A lower bound worked in full for HPSi⁻ with P–H at 2.5 Å, (3e, 3o)

The model geometry is Cs, with these bond lengths in Å: Si–P 2.14; P–H 1.45. Angle: H–P–Si 100°. From there P–H is set to 2.5 Å, the pieces moving rigidly. H is the Coulomb Hamiltonian of 3 electrons in the 3 natural orbitals of a ²A′ CASSCF/cc-pVDZ solution, with 14 inner orbitals (11 a′, 3 a″) kept full.

Orbitals (Cs labels; main atomic weights):
1 (a′): mixed; P 3p 49%, Si 3p 28%
2 (a′): nonbonding; H 1s 64%, Si 3p 32%
3 (a′): in-plane π*(Si–P); P 3p 48%, Si 3p 38%

With E_pq = Σ_σ a†_pσ a_qσ, and leaving out the constant energy of the nuclei and inner orbitals, H = Σ h_pq E_pq + ½ Σ (pq|rs)(E_pq E_rs − δ_qr E_ps). The integrals below, rounded to whole millihartrees (mEh), define this finite model, whose lower bounds say nothing about the continuum. Those not related to them by permutation symmetry are zero.
h₁₁ = −650, h₂₂ = −598, h₃₃ = −423, h₁₂ = −98, h₁₃ = −24, h₂₃ = 78
(11|11) = 293, (22|22) = 369, (33|33) = 289, (11|22) = 275, (11|33) = 282, (22|33) = 259
(12|12) = 91, (13|13) = 68, (23|23) = 73
(11|12) = 12, (11|13) = 28, (11|23) = −26, (12|13) = −13, (12|22) = 88, (12|23) = −75, (12|33) = −3, (13|22) = −37, (13|23) = −5, (13|33) = 28, (22|23) = −78, (23|33) = −11

Enclose its lowest doublet energy E by a trial state and a certificate short enough to check.

Energy bounds are rounded outwards (lower ones down, upper ones up), and floors on eigenvalues and the certificate's constant are rounded down. Gaps come from the printed energies.

The determinant Φ with occupations |210⟩ has E₀ = 2h₁₁ + h₂₂ + (11|11) + 2(11|22) − (12|12) = −1146. These orthogonal functions have its spin:
E₂₁E₃₂Φ, with squared norm 2 and coupling to Φ −h₁₃ − (11|13) + 2(12|23) − (13|22) = −117
E₃₁²Φ/2, with coupling to Φ (13|13) = 68, lies −2h₁₁ + 2h₃₃ − (11|11) + (33|33) − 2(11|22) + 2(22|33) + (12|12) − (23|23) = 436 above it
E₃₁E₃₂Φ, with coupling to Φ (13|23) = −5
On Φ and these, H − E₀ has the lower triangle [0; −117, 623; 68, 108, 436; −5, 28, 99, 435]. The coefficients 1, 0.2, −0.2, 0.04 give E ≤ −1146 − 41.12/1.1216 ≤ −1182.66. Full CI, which is numerically exact, gives E ≤ −1189.220, so the correlation energy E₀ − E is 43.220 mEh.

On 3 electrons, H is a sum over pairs of K = (h + h′)/2 + v, where h and h′ act on the pair's two electrons and v is their repulsion. A doublet has on average 1.5 singlet and 1.5 triplet pairs. Each costs at least K's lowest eigenvalue for its spin (the D condition). The normalized pair 11 has 2×(−650)/2 + 293 = −357.0, and 12 has (−650 − 598)/2 + 275 ± 91. Here are K's blocks, as rounded lower triangles, each with a floor on its eigenvalues that was proved by exact elimination.
Singlet 11, 12, 13, 22, 23, 33: [−357.0; −52.3, −258.0; 22.6, 0, −186.5; 91.0, 55.2, −106.1, −229.0; −18.4, −124.0, −57.0, −55.2, −178.5; 68.0, −7.1, 22.6, 73.0, 39.6, −134.0] ≥ −454.0
Triplet 12, 13, 23: [−440.0; 26.0, −322.5; −26.0, −47.0, −324.5] ≥ −447.9
So E ≥ −1.5×454.0 − 1.5×447.9 ≥ −1352.9, a gap of 379% of the correlation energy.

Holes give the Q condition. The full shell has the Fock elements F₁₁ = −650 + 293 + 2×275 − 91 + 2×282 − 68 = 598, F₂₂ = −598 + 369 + 2×275 − 91 + 2×259 − 73 = 675, F₃₃ = −423 + 289 + 2×282 − 68 + 2×259 − 73 = 807, F₁₂ = 1, F₁₃ = 33 and F₂₃ = −50, and the energy tr(h + F) = 409. Its 3 holes have −F for h and the same repulsion, and form 1.5 singlet and 1.5 triplet pairs.
Singlet 11, 12, 13, 22, 23, 33: [−305.0; 16.3, −270.5; 16.3, −14.0, −352.5; 91.0, 123.7, −106.1, −306.0; −18.4, −128.5, −8.5, −75.0, −409.0; 68.0, −7.1, 16.3, 73.0, 19.8, −518.0] ≥ −572.2
Triplet 12, 13, 23: [−452.5; 12.0, −488.5; −21.5, 1.5, −555.0] ≥ −559.6
So E ≥ 409 − 1.5×572.2 − 1.5×559.6 = −1288.7, a gap of 230%.

Subtracting squares first does better. Let γ_pq = ⟨E_pq⟩ and Γ_pq,rs = Σ_στ ⟨a†_pσ a†_qτ a_sτ a_rσ⟩ = Γ_qp,sr = Γ_rs,pq in a real state, so that ⟨H⟩ = Σ h_pq γ_pq + ½ Σ (pr|qs) Γ_pq,rs. ‖B‖² is ⟨B†B⟩ summed over any spin components, and P†_pq = a†_p↑a†_q↓ + a†_q↑a†_p↓ (one term if p = q).
s₁ = ‖P†₂₂ + 0.49P†₁₂ − 0.24P†₁₃ − 0.18P†₂₃‖² = 1.6602 − 0.2977γ₁₁ − 1.2725γ₂₂ − 0.09γ₃₃ − 1.0664γ₁₂ + 0.1764γ₁₃ + 0.5952γ₂₃ + 0.2401Γ₁₂,₁₂ + 0.2401Γ₁₂,₂₁ + 0.0576Γ₁₃,₁₃ + 0.0576Γ₁₃,₃₁ + 0.5Γ₂₂,₂₂ + 0.0324Γ₂₃,₂₃ + 0.0324Γ₂₃,₃₂ − 0.2352Γ₁₂,₁₃ + 0.98Γ₁₂,₂₂ − 0.1764Γ₁₂,₂₃ − 0.2352Γ₁₂,₃₁ − 0.1764Γ₁₂,₃₂ − 0.48Γ₁₃,₂₂ + 0.0864Γ₁₃,₂₃ + 0.0864Γ₁₃,₃₂ − 0.36Γ₂₂,₂₃
s₂ = ‖P†₁₂ − 0.38P†₂₃ + 0.13P†₁₁‖² = 2.3057 − 1.0169γ₁₁ − 1.1444γ₂₂ − 0.1444γ₃₃ − 0.26γ₁₂ + 0.76γ₁₃ + 0.00845Γ₁₁,₁₁ + Γ₁₂,₁₂ + Γ₁₂,₂₁ + 0.1444Γ₂₃,₂₃ + 0.1444Γ₂₃,₃₂ + 0.26Γ₁₁,₁₂ − 0.0988Γ₁₁,₂₃ − 0.76Γ₁₂,₂₃ − 0.76Γ₁₂,₃₂
s₃ = ‖P†₁₁ + 0.55P†₂₂ + 0.25P†₃₃ − 0.04P†₂₃‖² = 1.3682 − γ₁₁ − 0.3041γ₂₂ − 0.0641γ₃₃ + 0.064γ₂₃ + 0.5Γ₁₁,₁₁ + 0.15125Γ₂₂,₂₂ + 0.0016Γ₂₃,₂₃ + 0.0016Γ₂₃,₃₂ + 0.03125Γ₃₃,₃₃ + 0.55Γ₁₁,₂₂ − 0.08Γ₁₁,₂₃ + 0.25Γ₁₁,₃₃ − 0.044Γ₂₂,₂₃ + 0.1375Γ₂₂,₃₃ − 0.02Γ₂₃,₃₃
s₄ = ‖P†₁₃ − 0.13P†₁₁‖² = 2.0169 − 1.0169γ₁₁ − γ₃₃ + 0.26γ₁₃ + 0.00845Γ₁₁,₁₁ + Γ₁₃,₁₃ + Γ₁₃,₃₁ − 0.26Γ₁₁,₁₃

In ⟨H⟩ − 158.6s₁ − 76.1s₂ − 138.6s₃ − 61.4s₄, these coefficients change:
constant: −1.6602×158.6 − 2.3057×76.1 − 1.3682×138.6 − 2.0169×61.4 ≥ −752.25
γ₁₁: −650 + 0.2977×158.6 + 1.0169×76.1 + 138.6 + 1.0169×61.4 ≈ −324.36
γ₂₂: −598 + 1.2725×158.6 + 1.1444×76.1 + 0.3041×138.6 ≈ −266.94
γ₃₃: −423 + 0.09×158.6 + 0.1444×76.1 + 0.0641×138.6 + 61.4 ≈ −327.45
γ₁₂: −196 + 1.0664×158.6 + 0.26×76.1 ≈ −7.08
γ₁₃: −48 − 0.1764×158.6 − 0.76×76.1 − 0.26×61.4 ≈ −149.78
γ₂₃: 156 − 0.5952×158.6 − 0.064×138.6 ≈ 52.73
Γ₁₁,₁₁: 146.5 − 0.00845×76.1 − 0.5×138.6 − 0.00845×61.4 ≈ 76.04
Γ₁₂,₁₂: 275 − 0.2401×158.6 − 76.1 ≈ 160.82
Γ₁₂,₂₁: 91 − 0.2401×158.6 − 76.1 ≈ −23.18
Γ₁₃,₁₃: 282 − 0.0576×158.6 − 61.4 ≈ 211.46
Γ₁₃,₃₁: 68 − 0.0576×158.6 − 61.4 ≈ −2.54
Γ₂₂,₂₂: 184.5 − 0.5×158.6 − 0.15125×138.6 ≈ 84.24
Γ₂₃,₂₃: 259 − 0.0324×158.6 − 0.1444×76.1 − 0.0016×138.6 ≈ 242.65
Γ₂₃,₃₂: 73 − 0.0324×158.6 − 0.1444×76.1 − 0.0016×138.6 ≈ 56.65
Γ₃₃,₃₃: 144.5 − 0.03125×138.6 ≈ 140.17
Γ₁₁,₁₂: 24 − 0.26×76.1 ≈ 4.21
Γ₁₁,₁₃: 56 + 0.26×61.4 ≈ 71.96
Γ₁₁,₂₂: 91 − 0.55×138.6 = 14.77
Γ₁₁,₂₃: −26 + 0.0988×76.1 + 0.08×138.6 ≈ −7.39
Γ₁₁,₃₃: 68 − 0.25×138.6 = 33.35
Γ₁₂,₁₃: −52 + 0.2352×158.6 ≈ −14.7
Γ₁₂,₂₂: 176 − 0.98×158.6 ≈ 20.57
Γ₁₂,₂₃: −150 + 0.1764×158.6 + 0.76×76.1 ≈ −64.19
Γ₁₂,₃₁: −26 + 0.2352×158.6 ≈ 11.3
Γ₁₂,₃₂: −74 + 0.1764×158.6 + 0.76×76.1 ≈ 11.81
Γ₁₃,₂₂: −150 + 0.48×158.6 ≈ −73.87
Γ₁₃,₂₃: −6 − 0.0864×158.6 ≈ −19.7
Γ₁₃,₃₂: −10 − 0.0864×158.6 ≈ −23.7
Γ₂₂,₂₃: −156 + 0.36×158.6 + 0.044×138.6 ≈ −92.81
Γ₂₂,₃₃: 73 − 0.1375×138.6 ≈ 53.94
Γ₂₃,₃₃: −22 + 0.02×138.6 ≈ −19.23
Sharing each, unrounded, among its equal moments gives new integrals, and a new K.
Singlet 11, 12, 13, 22, 23, 33: [−172.28; 0.48, −158.01; −2.07, 11.49, −116.98; 14.77, 12.04, −52.24, −98.47; −5.23, −63.63, −23.47, −46.98, 2.10; 33.35, −7.07, −13.36, 53.94, 5.05, −47.12] ≥ −180.88
Triplet 12, 13, 23: [−111.65; 0.18, −111.91; −0.56, 0.23, −111.20] ≥ −112.26
So E ≥ −752.25 − 1.5×180.88 − 1.5×112.26 = −1191.96, a gap of 6.3%, and with the short trial state −1191.96 ≤ E ≤ −1182.66.

What each square buys, with the weights optimized afresh each time:
square | E ≥ with those up to it | E ≥ with all but it
s₁ | −1293.2 | −1290.2
s₂ | −1240.6 | −1270.3
s₃ | −1225.9 | −1233.5
s₄ | −1192.0 | −1225.9

A semidefinite program over all squares of aa, a†a† and a†a (DQG) certifies −1190.800 (a gap of 3.7%, in 0.02 s). Adding T1 and T2′, the sums of two squares of cubic operators whose three-electron terms cancel, gives −1189.221 (exact but for rounding).